Sobolev-type inequalities for a linear-plus-quadratic potential on the half-line

(a) A particle on the half-line x > 0, with ψ(0) = 0, has H = −d²/dx² + V with V = x²/4 + x/4 (ħ²/2m = 1). E₀ is its lowest energy. Bound E₀ from below by integrals over the classically allowed region.
(b) As in (a), with V = 2x² + x/4.
(c) As in (a), with V = 9x² + x/4.

Bounds are rounded outwards (lower ones down, upper ones up), and integrals are rounded up. Gaps and percentages come from the rounded numbers as printed.

(a) Writing ψ = xf(x) makes f a radial function in 3 dimensions, with ∇²f = f″ + 2f′/x and weight x².

On the line, a well −v binds with energy at most κ², where κ^(2p − 1) = Cₚ∫vᵖ, C₁ = 1/2, C₂ = 3/16 and C₃ = 5/36 (Keller's sharp form of Sobolev's inequality). In the variable ln x, H ≥ μ says that the well x²(μ − V) binds with κ ≤ 1/2. V increases, so for μ = V(R) it is enough that Cₚ∫x^(2p − 1)(μ − V)ᵖ dx over (0, R) is at most (1/2)^(2p − 1).

With x = Rs, μ − V = a(1 − s²) + b(1 − s), where a = R²/4 and b = R/4. Let Iₚ = ∫x^(2p − 1)(μ − V)ᵖ over (0, R).

I₁ = R²(a/4 + b/6) = R⁴/16 + R³/24. At R = 1.8, with each term rounded up, that is at most 0.6561 + 0.243 = 0.8991, within the allowed 1, so E₀ ≥ (1/4)·1.8² + (1/4)·1.8 = 63/50 = 1.26.

I₂ = R⁴(a²/24 + 11ab/210 + b²/60) = R⁸/384 + 11R⁷/3360 + R⁶/960. At R = 1.8, with each term rounded up, that is at most 0.287 + 0.2005 + 0.0355 = 0.523, within the allowed 2/3, so E₀ ≥ (1/4)·1.8² + (1/4)·1.8 = 63/50 = 1.26.

I₃ = R⁶(a³/120 + 71a²b/4620 + ab²/105 + b³/504) = R¹²/7680 + 71R¹¹/295680 + R¹⁰/6720 + R⁹/32256. At R = 1.7, with each term rounded up, that is at most 0.0759 + 0.0823 + 0.03 + 0.0037 = 0.1919, within the allowed 9/40, so E₀ ≥ (1/4)·1.7² + (1/4)·1.7 = 459/400 = 1.1475.

Upper bound. The mean energy of any trial state is at least E₀. The state f = e^(−a²x²/2) has ⟨xⁿ⁺²⟩/⟨xⁿ⟩ = (n + 3)/(2a²) and ⟨x⟩ = 2/(√π·a), and kinetic energy 3a²/2. So ⟨H⟩ = 3a²/2 + 3/(8a²) + 1/(2√π·a), which has a minimum near a = 0.753, and a = 3/4 gives E₀ ≤ 27/32 + 2/3 + 2/(3√π) = 145/96 + 2/(3√π) < 1.8866.

So 1.2600 ≤ E₀ ≤ 1.8866, a gap of 33% of the zero-point energy. Numerically (uncertified) E₀ ≈ 1.88619. On the same scale the lower bounds 1.2600, 1.2600 and 1.1475 miss it by 33%, 33% and 39%, and the upper by 0.022%.

(b) With x = Rs, μ − V = a(1 − s²) + b(1 − s), where a = 2R² and b = R/4.

I₁ = R²(a/4 + b/6) = R⁴/2 + R³/24. At R = 1.15, with each term rounded up, that is at most 0.8746 + 0.0634 = 0.938, within the allowed 1, so E₀ ≥ 2·1.15² + (1/4)·1.15 = 1173/400 > 2.93.

I₂ = R⁴(a²/24 + 11ab/210 + b²/60) = R⁸/6 + 11R⁷/420 + R⁶/960. At R = 1.15, with each term rounded up, that is at most 0.5099 + 0.0697 + 0.0025 = 0.5821, within the allowed 2/3, so E₀ ≥ 2·1.15² + (1/4)·1.15 = 1173/400 > 2.93.

I₃ = R⁶(a³/120 + 71a²b/4620 + ab²/105 + b³/504) = R¹²/15 + 71R¹¹/4620 + R¹⁰/840 + R⁹/32256. At R = 1.05, with each term rounded up, that is at most 0.1198 + 0.0263 + 0.002 + 0.0001 = 0.1482, within the allowed 9/40, so E₀ ≥ 2·1.05² + (1/4)·1.05 = 987/400 > 2.46.

Upper bound. The state f = e^(−a²x²/2) has ⟨xⁿ⁺²⟩/⟨xⁿ⟩ = (n + 3)/(2a²) and ⟨x⟩ = 2/(√π·a), and kinetic energy 3a²/2. So ⟨H⟩ = 3a²/2 + 3/a² + 1/(2√π·a), which has a minimum near a = 1.21, and a = 5/4 gives E₀ ≤ 75/32 + 48/25 + 2/(5√π) < 4.49.

So 2.93 ≤ E₀ ≤ 4.49, a gap of 35% of the zero-point energy. Numerically (uncertified) E₀ ≈ 4.478. On the same scale the lower bounds 2.93, 2.93 and 2.46 miss it by 35%, 35% and 45%, and the upper by 0.27%.

(c) With x = Rs, μ − V = a(1 − s²) + b(1 − s), where a = 9R² and b = R/4.

I₁ = R²(a/4 + b/6) = 9R⁴/4 + R³/24. At R = 0.8, with each term rounded up, that is at most 0.9216 + 0.0214 = 0.943, within the allowed 1, so E₀ ≥ 9·0.8² + (1/4)·0.8 = 149/25 = 5.96.

I₂ = R⁴(a²/24 + 11ab/210 + b²/60) = 27R⁸/8 + 33R⁷/280 + R⁶/960. At R = 0.8, with each term rounded up, that is at most 0.5663 + 0.0248 + 0.0003 = 0.5914, within the allowed 2/3, so E₀ ≥ 9·0.8² + (1/4)·0.8 = 149/25 = 5.96.

I₃ = R⁶(a³/120 + 71a²b/4620 + ab²/105 + b³/504) = 243R¹²/40 + 1917R¹¹/6160 + 3R¹⁰/560 + R⁹/32256. At R = 0.75, with each term rounded up, that is at most 0.1925 + 0.0132 + 0.0004 + 0.0001 = 0.2062, within the allowed 9/40, so E₀ ≥ 9·0.75² + (1/4)·0.75 = 21/4 = 5.25.

Upper bound. The state f = e^(−a²x²/2) has ⟨xⁿ⁺²⟩/⟨xⁿ⟩ = (n + 3)/(2a²) and ⟨x⟩ = 2/(√π·a), and kinetic energy 3a²/2. So ⟨H⟩ = 3a²/2 + 27/(2a²) + 1/(2√π·a), which has a minimum near a = 1.74, and a = 7/4 gives E₀ ≤ 147/32 + 216/49 + 2/(7√π) < 9.1632.

So 5.9600 ≤ E₀ ≤ 9.1632, a gap of 35% of the zero-point energy. Numerically (uncertified) E₀ ≈ 9.16249. On the same scale the lower bounds 5.9600, 5.9600 and 5.2500 miss it by 35%, 35% and 43%, and the upper by 0.0077%.